Ising model on the hexagonal lattice of chains, with J₁, J₂, J₃ and Y

The infinite hexagonal lattice of chains consists of the integer points (x, y, z), with metric R² = 3x² + 3xy + 3y² + 2z². Each site has a spin σ = ±1, and H = Σ J σᵢσⱼ + Σ Y σᵢσⱼσₖσₗ, counting each pair once, with couplings labelled by symmetry class. Y acts on every image of the tetrahedron (0,0,0), (1,0,0), (0,1,0), (0,0,1) (12 per site).

class | R² | example | pairs per site
1 | 2 | (0,0,0) to (0,0,1) | 1
2 | 3 | (0,0,0) to (1,0,0) | 3
3 | 5 | (0,0,0) to (1,0,1) | 6

Bound the ground-state energy per site, E₀, for (J₁, J₂, J₃, Y) = (−5, 2, 3, −1), (−5, 2, −1, 1), (−3, 1, −2, 1) and (4, −1, 1, −1).

With spatial averages C = ⟨σᵢσⱼ⟩ and U = ⟨σᵢσⱼσₖσₗ⟩, the energy per site is E = J₁C₁ + 3J₂C₂ + 6J₃C₃ + 12YU. An inequality that holds in every state of a small cluster can be averaged over all the cluster's symmetry images. That makes it a linear constraint on these moments in any configuration, periodic or not. Below, a, b, c, … are the values on a cluster's sites, in order, and brackets give the classes of their pairs. Each step adds a constraint that the last optimum violates, and minimizes E again. The steps were picked from a wider search, with the final certificate known.

For (−5, 2, 3, −1), E = −5C₁ + 6C₂ + 18C₃ − 12U. Term by term, E ≥ −41 at the moments (C₁, C₂, C₃, U) = (1, −1, −1, 1).
On the triangle a (0,0,0), b (0,1,0), c (1,0,1) [ab in class 2; ac, bc in 3], ⟨(a+b+c)²⟩ = 3 + 2C₂ + 4C₃ ≥ 1, as the sum is odd, so L₁ = 1 + C₂ + 2C₃ ≥ 0. It was −2 at the last optimum; now linear programming gives E ≥ −29 at (1, 1, −1, 1).
On the right triangle a (0,0,0), b (1,0,0), c (0,0,1) [ac in 1; ab in 2; bc in 3], (b+c−a)² ≥ 1 gives L₂ = 1 − C₁ − C₂ + C₃ ≥ 0. It was −2; now E ≥ −25 at (1, −1/3, −1/3, 1).
On the tetrahedron a (0,0,0), b (1,0,0), c (0,1,0), d (0,0,1) [ad in 1; ab, ac, bc in 2; bd, cd in 3; abcd in U], ⟨(1−a)(1+b)(1+c)(1+d) + (1+a)(1−b)(1−c)(1−d)⟩ = 2 − 2C₁ − 2C₂ + 4C₃ − 2U, so L₃ = 1 − C₁ − C₂ + 2C₃ − U ≥ 0. It was −4/3; now E ≥ −23 at (1, −1, 0, 1).
On (0,0,0), (1,0,0), (0,1,0) [all pairs in class 2], (a+b+c)² ≥ 1 gives L₄ = 1 + 3C₂ ≥ 0. It was −2; now E ≥ −55/3 at (−1/3, −1/3, −1/3, 1).
On a (0,0,0), b (1,0,0), c (0,1,0), d (0,0,1), e (1,0,1) [ad, be in 1; ab, ac, bc, de in 2; ae, bd, cd, ce in 3], ⟨(a+b+c+d+e)²⟩ = 5 + 4C₁ + 8C₂ + 8C₃ ≥ 1, so L₅ = 1 + C₁ + 2C₂ + 2C₃ ≥ 0. It was −2/3; now E ≥ −17 at (0, −1/3, −1/6, 1).
On the sites of L₃, ⟨(1−a)(1−b)(1−c)(1+d) + (1+a)(1+b)(1+c)(1−d)⟩ = 2 − 2C₁ + 6C₂ − 4C₃ − 2U, so L₆ = 1 − C₁ + 3C₂ − 2C₃ − U ≥ 0. It was −2/3; now E ≥ −79/5 at (−1/5, −1/5, −1/5, 1).
On a (0,0,0), b (1,0,0), c (0,1,0), d (0,0,1), e (1,0,1), add these lines, whose means follow the arrows:
  de → C₂
  −(abcd + abce) → −2U
Over 2⁵ states the least sum is −1, so L₇ = 1 + C₂ − 2U ≥ 0. It was −6/5; now E ≥ −41/3 at (1/3, −1/3, −1/3, 1/3).
The certificate is E + 41/3 = 4L₁ + 5L₃ + (7/6)L₄ + (7/2)L₇, in which no term is negative. From above, a search of periodic cells suggests σ = −1 only where 2x − 2y + 3z ≡ 0, 1, 3 mod 6 (6-site cell). Per cell 2 of 6, 12 of 18 and 24 of 36 pairs are antiparallel, which matches the optimum, so E₀ = −41/3.
Relative to the ordering energy (a uniformly random configuration’s energy minus this one’s), 41/3, the gap went 200%, 112%, 83%, 68%, 34%, 24%, 16%, 0, and dropping one constraint reopens it to 39% (L₃) or 16% (L₇). Dropping just L₁ or L₄ costs nothing. For general couplings the multipliers are J₁ + 3J₃ on L₁, −J₁ on L₃, (6J₂ + 12Y − 5J₁ − 6J₃)/6 on L₄ and (J₁ − 12Y)/2 on L₇. Varying J₃ alone, the proof holds for 5/3 ≤ J₃ ≤ 25/6.

For (−5, 2, −1, 1), E = −5C₁ + 6C₂ − 6C₃ + 12U. With L₁ to L₇, E ≥ −21 at (1, 1/3, 1, −1).
On the sites of L₂, (a+b−c)² ≥ 1 gives L₈ = 1 − C₁ + C₂ − C₃ ≥ 0. It was −2/3; now E ≥ −18 at (0, 0, 1, −1).
On the sites of L₁, (a+b−c)² ≥ 1 gives L₉ = 1 + C₂ − 2C₃ ≥ 0. It was −1; now E ≥ −53/3 at (1/3, −1/3, 1/3, −1).
On the sites of L₇, add:
  −(ad + be) → −2C₁
  2de → 2C₂
  −(ae + bd + cd + ce) → −4C₃
  abcd + abce → 2U
Over 2⁵ states the least sum is −2, so L₁₀ = 1 − C₁ + C₂ − 2C₃ + U ≥ 0. It was −4/3; now E ≥ −97/7 at (5/7, −1/7, −3/7, −1).
On the tetrahedron a (0,0,0), b (1,0,0), c (0,1,0), d (0,0,1), add:
  −ad → −C₁
  −bc → −C₂
  abcd → U
Over 2⁴ states the least sum is −1, so L₁₁ = 1 − C₁ − C₂ + U ≥ 0. It was −4/7; now E ≥ −41/3 at (1/3, −1/3, −1/3, −1).
On the sites of L₇, add:
  de → C₂
  abcd + abce → 2U
Over 2⁵ states the least sum is −1, so L₁₂ = 1 + C₂ + 2U ≥ 0. It was −4/3; now E ≥ −9 at (1, −1/3, −1/3, −1/3).
The certificate is E + 9 = (1/2)L₁ + (7/2)L₁₀ + (3/2)L₁₁ + (7/2)L₁₂. Take σ = −1 only where y ≡ 0 mod 2 (2-site cell). Per cell 0 of 2, 4 of 6 and 8 of 12 pairs are antiparallel, which matches the optimum, so E₀ = −9.
Relative to the ordering energy, 9, the gap went 133%, 100%, 96%, 54%, 52%, 0, and dropping one constraint reopens it to 28% (L₁₀), 7.4% (L₁₁) or 52% (L₁₂). Dropping just L₁ costs nothing. As C₂ = −1/3 + (1/3)L₁ + (1/3)L₁₀ − (1/3)L₁₁, any configuration within ε of E₀ has −1/3 − (2/9)ε ≤ C₂ ≤ −1/3 + (2/3)ε.

For (−3, 1, −2, 1), E = −3C₁ + 3C₂ − 12C₃ + 12U. With L₁ to L₁₂, E ≥ −18 at (−1, 1, 1, −1).
On the sites of L₃, ⟨(1−a)(1+b)(1+c)(1−d) + (1+a)(1−b)(1−c)(1+d)⟩ = 2 + 2C₁ − 2C₂ − 4C₃ + 2U, so L₁₃ = 1 + C₁ − C₂ − 2C₃ + U ≥ 0. It was −4; now E ≥ −48/5 at (1/5, 1/5, 1/5, −3/5).
On a (0,0,0), b (1,0,0), c (0,1,0), d (0,0,1), e (1,0,1), f (0,1,1), add:
  −2(ad + be + cf) → −6C₁
  ab + ac + bc + de + df + ef → 6C₂
  −2(ae + af + bd + bf + cd + ce) → −12C₃
  7(abcd + abce + abcf + adef + bdef + cdef) → 42U
Over 2⁶ states the least sum is −18, so L₁₄ = 3 − C₁ + C₂ − 2C₃ + 7U ≥ 0. It was −8/5; now E ≥ −8 at (1/3, 1/3, 1/3, −1/3).
The certificate is E + 8 = (7/2)L₁₀ + (3/2)L₁₃ + L₁₄. Take σ = −1 only where x − y − z ≡ 0 mod 3 (3-site cell). Per cell 2 of 3, 6 of 9 and 6 of 18 pairs are antiparallel, and the moments are (−1/3, −1/3, 1/3, −1/3), so E₀ = −8.
Relative to the ordering energy, 8, the gap went 125%, 20%, 0, and dropping one constraint reopens it to 35% (L₁₀), 50% (L₁₃) or 20% (L₁₄). The simpler choice of σ = −1 only where y ≡ 0 mod 2 (2-site cell) has moments (1, −1/3, −1/3, −1/3), so the certificate's nonzero term is L₁₃ = 8/3, and it lies (3/2)·(8/3) = 4 above the lower bound.

For (4, −1, 1, −1), E = 4C₁ − 3C₂ + 6C₃ − 12U. With L₁ to L₁₄, E ≥ −19 at (−1, 1, 0, 1).
On the sites of L₁₁, add:
  ad → C₁
  −bc → −C₂
  −abcd → −U
Over 2⁴ states the least sum is −1, so L₁₅ = 1 + C₁ − C₂ − U ≥ 0. It was −2; now E ≥ −137/13 at (−5/13, 1/13, −5/13, 7/13).
On the sites of L₇, add:
  ad + be → 2C₁
  2de → 2C₂
  ae + bd + cd + ce → 4C₃
  −(abcd + abce) → −2U
Over 2⁵ states the least sum is −2, so L₁₆ = 1 + C₁ + C₂ + 2C₃ − U ≥ 0. It was −8/13; now E ≥ −49/5 at (−1/5, 1/5, −1/5, 3/5).
On the sites of L₁₄, add:
  2(ad + be + cf) → 6C₁
  ab + ac + bc + de + df + ef → 6C₂
  2(ae + af + bd + bf + cd + ce) → 12C₃
  −7(abcd + abce + abcf + adef + bdef + cdef) → −42U
Over 2⁶ states the least sum is −18, so L₁₇ = 3 + C₁ + C₂ + 2C₃ − 7U ≥ 0. It was −8/5; now E ≥ −25/3 at (−1/3, 1/3, −1/3, 1/3).
The certificate is E + 25/3 = (5/4)L₃ + (7/2)L₁₅ + (5/6)L₁₆ + (11/12)L₁₇. Take σ = −1 only where 2x − 2y + 3z ≡ 0, 2 mod 6 (6-site cell). Per cell 4 of 6, 6 of 18 and 24 of 36 pairs are antiparallel, which matches the optimum, so E₀ = −25/3.
Relative to the ordering energy, 25/3, the gap went 128%, 26%, 18%, 0, and dropping one constraint reopens it to 13% (L₃), 56% (L₁₅), 5.0% (L₁₆) or 18% (L₁₇). For general couplings the multipliers are (6J₃ − J₁ − 3J₂)/4 on L₃, (J₁ − 3J₂)/2 on L₁₅, (2J₁ + 3J₂ + 12J₃ + 12Y)/6 on L₁₆ and (3J₂ − J₁ − 6J₃ − 24Y)/12 on L₁₇. Varying J₃ alone, the proof holds for 7/12 ≤ J₃ ≤ 17/6. Below 7/12 the structure is beaten by σ = +1 everywhere, with moments (1, 1, 1, 1). Above 17/6 it is beaten by σ = −1 only where z ≡ 0 mod 2 (2-site cell), with moments (−1, 1, −1, −1).

The searches whose results were kept took 3 s.